A wire network of nine cells at flux 1/6 per square

· 1 2 2 3
4 5 2 6 7
8 9 · · ·
8 · · · ·

Equal digits mark the unit squares of one cell, and thin wires follow the cells' outlines. With f = 1/6 flux quanta per square, bound the lowest eigenvalue λ of (−i d/ds − a)², where a is the vector potential along a wire and junctions are Kirchhoff. In a superconductor, λ sets the Little–Parks shift of Tc.

Bounds are rounded outwards (lower ones down, upper ones up). Percentages come from the printed bounds.

From the picture's lower left corner, the junctions are at A(2, 4), B(4, 4), C(1, 3), D(2, 3), E(4, 3), F(5, 3), G(0, 2), H(1, 2), I(2, 2), J(3, 2), K(4, 2), L(1, 1). A ring of length P whose flux is δ from an integer costs at least (2πδ/P)². Share out each wire's kinetic energy among rings:

cells enclosed | wires | P | flux | level | share | share×level ≥
1 | AC AD CD | 4 | 1/6 | π²/144 | 2/5 | 0.0274
2 | AB AD BE DI EJ IJ | 8 | 1/2 | π²/64 | 2/5 | 0.0616
3 | BE BF EF | 4 | 1/6 | π²/144 | 3/10 | 0.0205
6 | EJ EK JK | 4 | 1/6 | π²/144 | 3/10 | 0.0205
7 | EF EK FK | 4 | 1/6 | π²/144 | 1/5 | 0.0137
3, 7 | BE BF EK FK | 6 | 1/3 | π²/81 | 3/10 | 0.0365
4, 8 | CG CH GL HL | 8 | 1/2 | π²/64 | 1/5 | 0.0308
5, 9 | CD CH DI HL IL | 6 | 1/3 | π²/81 | 2/5 | 0.0487
6, 7 | EF EJ FK JK | 6 | 1/3 | π²/81 | 3/10 | 0.0365
8, 9 | GH GL HI IL | 8 | 1/2 | π²/64 | 3/10 | 0.0462
1, 4, 5 | AC AD CG DI GH HI | 8 | 1/2 | π²/64 | 1/5 | 0.0308
1, 2, 3, 4, 5, 6, 7 | AB AC BF CG FK GH HI IJ JK | 14 | 3/2 | π²/196 | 1/5 | 0.0100
1, 2, 3, 4, 5, 6, 9 | AB AC BF CG EF EK GH HL IJ IL JK | 16 | 3/2 | π²/256 | 1/5 | 0.0077

No wire's shares may exceed 1 in all, and each wire collects share×level from every ring through it. The phase θ is for later.

wire | cells beside it | ℓ | θ = 2πf∫x dy | share used | cost per probability
AB | 2 | 2 | 0 | 4/5 | 0.0616 + 0.0100 + 0.0077 = 0.0793
AC | 1 | 2 | −π/3 | 1 | 0.0274 + 0.0308 + 0.0100 + 0.0077 = 0.0759
AD | 1, 2 | 1 | −2π/3 | 1 | 0.0274 + 0.0616 + 0.0308 = 0.1198
BE | 2, 3 | 1 | −4π/3 | 1 | 0.0616 + 0.0205 + 0.0365 = 0.1186
BF | 3 | 2 | −5π/3 | 1 | 0.0205 + 0.0365 + 0.0100 + 0.0077 = 0.0747
CD | 1, 5 | 1 | 0 | 4/5 | 0.0274 + 0.0487 = 0.0761
CG | 4 | 2 | 0 | 4/5 | 0.0308 + 0.0308 + 0.0100 + 0.0077 = 0.0793
CH | 4, 5 | 1 | −π/3 | 3/5 | 0.0308 + 0.0487 = 0.0795
DI | 2, 5 | 1 | −2π/3 | 1 | 0.0616 + 0.0487 + 0.0308 = 0.1411
EF | 3, 7 | 1 | 0 | 1 | 0.0205 + 0.0137 + 0.0365 + 0.0077 = 0.0784
EJ | 2, 6 | 2 | −π | 1 | 0.0616 + 0.0205 + 0.0365 = 0.1186
EK | 6, 7 | 1 | −4π/3 | 1 | 0.0205 + 0.0137 + 0.0365 + 0.0077 = 0.0784
FK | 7 | 2 | −5π/3 | 1 | 0.0137 + 0.0365 + 0.0365 + 0.0100 = 0.0967
GH | 4, 8 | 1 | 0 | 9/10 | 0.0462 + 0.0308 + 0.0100 + 0.0077 = 0.0947
GL | 8 | 4 | π/3 | 1/2 | 0.0308 + 0.0462 = 0.0770
HI | 5, 9 | 1 | 0 | 7/10 | 0.0462 + 0.0308 + 0.0100 = 0.0870
HL | 8, 9 | 1 | −π/3 | 4/5 | 0.0308 + 0.0487 + 0.0077 = 0.0872
IJ | 2 | 1 | 0 | 4/5 | 0.0616 + 0.0100 + 0.0077 = 0.0793
IL | 9 | 2 | −2π/3 | 9/10 | 0.0487 + 0.0462 + 0.0077 = 0.1026
JK | 6 | 1 | 0 | 1 | 0.0205 + 0.0365 + 0.0100 + 0.0077 = 0.0747

The cheapest wire bounds the whole, so λ ≥ 0.0747, set by BF and JK. From above, London's trial state has constant modulus. If its phase winds (0, 1, 0, 0, 0, 0, 0, 0, 0) times around the cells, its loop currents 2πj obey Kirchhoff's equations, with lengths as resistances and winding − flux as the source:

4j₁ − j₂ − j₅ = −1/6
−j₁ + 8j₂ − j₃ − j₅ − 2j₆ = 1 − 1/2
−j₂ + 4j₃ − j₇ = −1/6
4j₄ − j₅ − j₈ = −1/6
−j₁ − j₂ − j₄ + 4j₅ − j₉ = −1/6
−2j₂ + 4j₆ − j₇ = −1/6
−j₃ − j₆ + 4j₇ = −1/6
−j₄ + 6j₈ − j₉ = −1/3
−j₅ − j₈ + 4j₉ = −1/6

Thus j ≈ (−0.0584, 0.0258, −0.0517, −0.0859, −0.0928, −0.0452, −0.0659, −0.0842, −0.0859), and Σj×(right side) ≈ 0.1219. Times 4π², over the total length 30, this gives λ ≤ 0.1605. The windings (0, 1, 0, 0, 0, 0, 0, 1, 0) give the next-lowest value, 0.1819.

Solving on each wire gives an exact count. The levels below k² number Σ⌊kℓ/π⌋ plus the negative pivots of the Hermitian matrix with diagonal Σ cot kℓ and off-diagonals −Σexp(iθ)/sin kℓ.

Here every kℓ is below π, so only the pivots count.

k | pivots, A to L | count
0.3745 | 4.70, 4.24, 6.73, 4.24, 6.83, 2.50, 3.23, 5.33, 5.07, 4.34, 0.407, 0.017 | 0
0.3746 | 4.69, 4.23, 6.73, 4.24, 6.83, 2.50, 3.23, 5.33, 5.07, 4.33, 0.403, −2.6×10⁻⁵ | 1

The count gives 0.140250 ≤ λ ≤ 0.140326. The rings reach 53% of that upper bound, and London's exceeds it by 14%.

The three methods at this and other fields:

flux f | rings' bound, best shares | λ | London's bound | windings
1/20 | 0.0175 | 0.0282 to 0.0283 | 0.0286 | (0, 0, 0, 0, 0, 0, 0, 0, 0)
1/10 | 0.0562 | 0.0974 to 0.0975 | 0.111 | (0, 1, 0, 0, 0, 0, 0, 0, 0)
1/6 | 0.0779 | 0.140250 to 0.140326 | 0.161 | (0, 1, 0, 0, 0, 0, 0, 0, 0)
1/5 | 0.0739 | 0.173 to 0.174 | 0.198 | (0, 1, 0, 0, 0, 0, 0, 1, 0)
3/10 | 0.0986 | 0.241 to 0.242 | 0.344 | (0, 1, 0, 0, 1, 0, 0, 1, 0)
2/5 | 0.0631 | 0.219 to 0.220 | 0.396 | (0, 1, 0, 0, 1, 0, 1, 1, 0)
1/2 | 0.137 | 0.228 to 0.229 | 0.456 | (0, 2, 0, 0, 1, 0, 1, 1, 0)